Completing the square for an oscillator with a non-polynomial term in four dimensions

(a) A particle in four dimensions has H = −∇² + V with V = r²/2 − 1/√(1 + r²) (ħ²/2m = 1). E₀ is its lowest energy. Bound E₀ from below by factorizing H, and from above by a trial state.
(b) As in (a), with V = r²/2 − 6/√(1 + r²).
(c) As in (a), with V = r²/2 − 16/√(1 + r²).

Bounds are rounded outwards (lower ones down, upper ones up). Gaps, and the percentages by which bounds miss, come from the rounded numbers as printed.

(a) The ground state has no node, so work among radial states. Here ∇²ψ = ψ″ + 3ψ′/r, with weight r³. Put y = 1/√(1 + r²) ∈ (0, 1], so that y′ = −ry³, r² = 1/y² − 1 and V = 1/(2y²) − 1/2 − y.

For real W(r), integrating ‖ψ′ + Wψ‖² by parts gives H = A†A + U, with A = d/dr + W and U = V + div W − W², where div W = W′ + 3W/r. As A†A ≥ 0, E₀ ≥ inf U, and a number lies under U if the difference can be written with no negative term.

With W = ar, U = (1/2 − a²)/y² + a² + 4a − 1/2 − y, and inf U is largest near a = 0.707. For W = 7r/10,
  div W = 14/5 and W² = 49/(100y²) − 49/100
  U = 1/(100y²) + 279/100 − y
  y²(U − 9/5) = 1/100 + 99y²/100 − y³ = (1 − y)(1/100 + y/100 + y²) ≥ 0
so E₀ ≥ 9/5 = 1.8.

Upper bound. The mean energy of any trial state is at least E₀. Take ψ = φ = y⁴, so that ψ′/φ = −4ry². Averaging over the normalized φ², ⟨yⁿ⁺²⟩/⟨yⁿ⟩ = (n + 4)/(n + 8) and ⟨y⟩ = 24/35 (a ratio of beta functions), so ⟨1/y²⟩ = 3, ⟨y⟩ = 24/35, ⟨y²⟩ = 1/2 and ⟨y⁴⟩ = 3/10. Then
  kinetic = ⟨16y² − 16y⁴⟩ = 8 − 24/5 = 16/5
  potential = ⟨1/(2y²) − 1/2 − y⟩ = 3/2 − 1/2 − 24/35 = 11/35
and E₀ ≤ 16/5 + 11/35 = 123/35 < 3.52.

So 1.80 ≤ E₀ ≤ 3.52, a gap of 53% of the zero-point energy (3.26). Numerically (uncertified) E₀ ≈ 2.262. On the same scale the lower bound misses it by 14%, and the upper by 39%. In the numerical state, ⟨A†A⟩ makes up 2% of E₀ − 9/5 and ⟨U − 9/5⟩ the other 98%.

(b) Put y = 1/√(1 + r²) ∈ (0, 1], so that y′ = −ry³, r² = 1/y² − 1 and V = 1/(2y²) − 1/2 − 6y.

With W = ary, U = 1/(2y²) − a² − 1/2 + (3a − 6)y + a²y² + ay³, and inf U is largest near a = 1.67. For W = 3ry/2,
  div W = 9y/2 + 3y³/2 and W² = 9/4 − 9y²/4
  U = 1/(2y²) − 11/4 − 3y/2 + 9y²/4 + 3y³/2
  y²(U + 6/5) = 1/2 − 31y²/20 − 3y³/2 + 9y⁴/4 + 3y⁵/2 = (y − 2/3)²(29/28 + 7y/2 + 17y²/4 + 3y³/2) + (121/630)(y − 5/11)² ≥ 0
so E₀ ≥ −6/5 = −1.2.

Upper bound. Take ψ = φ = y⁴, so that ψ′/φ = −4ry². Averaging over the normalized φ², ⟨yⁿ⁺²⟩/⟨yⁿ⟩ = (n + 4)/(n + 8) and ⟨y⟩ = 24/35 (a ratio of beta functions), so ⟨1/y²⟩ = 3, ⟨y⟩ = 24/35, ⟨y²⟩ = 1/2 and ⟨y⁴⟩ = 3/10. Then
  kinetic = ⟨16y² − 16y⁴⟩ = 8 − 24/5 = 16/5
  potential = ⟨1/(2y²) − 1/2 − 6y⟩ = 3/2 − 1/2 − 144/35 = −109/35
and E₀ ≤ 16/5 − 109/35 = 3/35 < 0.09.

So −1.20 ≤ E₀ ≤ 0.09, a gap of 25% of the zero-point energy (5.26). Numerically (uncertified) E₀ ≈ −0.739. On the same scale the lower bound misses it by 8.8%, and the upper by 16%. In the numerical state, ⟨A†A⟩ makes up 23% of E₀ + 6/5 and ⟨U + 6/5⟩ the other 77%.

(c) Put y = 1/√(1 + r²) ∈ (0, 1], so that y′ = −ry³, r² = 1/y² − 1 and V = 1/(2y²) − 1/2 − 16y.

With W = ary, U = 1/(2y²) − a² − 1/2 + (3a − 16)y + a²y² + ay³, and inf U is largest near a = 2.41. For W = 5ry/2,
  div W = 15y/2 + 5y³/2 and W² = 25/4 − 25y²/4
  U = 1/(2y²) − 27/4 − 17y/2 + 25y²/4 + 5y³/2
  y²(U + 39/5) = 1/2 + 21y²/20 − 17y³/2 + 25y⁴/4 + 5y⁵/2 = (y − 2/3)²(329/348 + 19y/6 + 115y²/12 + 5y³/2) + (529/7830)(y − 25/23)² ≥ 0
so E₀ ≥ −39/5 = −7.8.

Upper bound. Take ψ = φ = y⁴, so that ψ′/φ = −4ry². Averaging over the normalized φ², ⟨yⁿ⁺²⟩/⟨yⁿ⟩ = (n + 4)/(n + 8) and ⟨y⟩ = 24/35 (a ratio of beta functions), so ⟨1/y²⟩ = 3, ⟨y⟩ = 24/35, ⟨y²⟩ = 1/2 and ⟨y⁴⟩ = 3/10. Then
  kinetic = ⟨16y² − 16y⁴⟩ = 8 − 24/5 = 16/5
  potential = ⟨1/(2y²) − 1/2 − 16y⟩ = 3/2 − 1/2 − 384/35 = −349/35
and E₀ ≤ 16/5 − 349/35 = −237/35 < −6.77.

So −7.80 ≤ E₀ ≤ −6.77, a gap of 12% of the zero-point energy (8.58). Numerically (uncertified) E₀ ≈ −7.420. On the same scale the lower bound misses it by 4.4%, and the upper by 7.6%. In the numerical state, ⟨A†A⟩ makes up 5% of E₀ + 39/5 and ⟨U + 39/5⟩ the other 95%.